The mixture A₂B in a three-dimensional trap, with Gaussian forces

Two bosons A of mass 2 and one particle B of mass 3 move in ℝ³, each with p²/2m + ½mx² (ħ = ω = 1). A pair at distance r has V = 0 for AA and V = 2 exp(−r²/2.25) for AB. E is the ground-state energy.

Bounds, including those on the pairs' levels, are rounded outwards (lower ones down, upper ones up). The gap and percentages come from the printed numbers.

The total mass is 4 + 3 = 7. Post's identity makes H − 3/2 a sum of pair terms ½wp² + ½kr² + V, with k = mm′/7 and w = (m + m′)²/(7mm′). Bazley's projection certifies their levels.
pair | number | k | w | √(wk) | first order | level ≥
AA | 1 | 4/7 | 4/7 | 0.5714 | 0.8571 + 0 | 0.8571
AB | 2 | 6/7 | 25/42 | 0.71429 | 1.0714 + 1.2467 | 2.1670
So E ≥ 1.5 + 0.8571 + 2 × 2.1670 = 6.6911.

The internal kinetic energy of A₂ can be reshared, since any normalized mix of pᵢ − P/N, pⱼ − P′/N′ and two species' relative momentum is conjugate to r, with P and P′ their total momenta. A share s from N bosons of total mass M gives like pairs w = 4s/M, and n unlike pairs √w = Σ√(s(N − 1)²/Mn) + √((M + M′)²/7MM′n). A gives 0.79 (was 4/7) to AA and 0.21 (was 3/7) to AB (0.19 s to optimize).
pair | w, rounded down | √(wk) | first order | level ≥
AA | 0.79 × 1 ≥ 0.79000 | 0.67188 | 1.0078 + 0 | 1.0078
AB | [√(0.21 × 1/8) + √(7/24)]² ≥ 0.49291 | 0.6500 | 0.9750 + 1.2936 | 2.1089
Now E ≥ 1.5 + 1.0078 + 2 × 2.1089 = 6.7256.

From above take exp(−½Σar²), with a = 0.6 for AA and 0.5 for AB. A pair has ⟨r²⟩ = (3/2)R and ⟨exp(−r²/2.25)⟩ = (1 + R/2.25)^(−3/2), where R is its resistance in a network of conductances a. Modes within A have stiffness 2 × 0.6 + 1 × 0.5 = 1.7. Energies are rounded up.
pair | R | (3/4)a(1/m + 1/m′) | (3/4)kR | ⟨V⟩ | all such pairs
AA | 2/1.7 ≈ 1.1765 | 0.4500 | 0.5043 | 0 | 0.9543
AB | (1/2)/1.7 + 1/1.000 ≈ 1.2941 | 0.3125 | 0.8320 | 1.0117 | 4.3124
With the centre of mass, E ≤ 6.7667.

So 6.7256 ≤ E ≤ 6.7667. The gap 0.0411 is 2.0% of the trial state's Σ|⟨V⟩| = 2.02, and resharing closed 46% of Post's. Gaussians of the unrounded widths overshoot the reshared levels by totals of 0.0001 for AA and 0.0410 for AB, leaving under 0.0001 for the trial state's extra kinetic energy and rounding.

Changing only AB gives:
V for AB | A's share to AB | Post | reshared | upper
−2 exp(−r²/2.25) | 0.62 | 1.801 | 1.835 | 1.840
exp(−r²/2.25) | 0.31 | 5.677 | 5.687 | 5.694
4 exp(−r²/2.25) | 0.17 | 8.174 | 8.224 | 8.547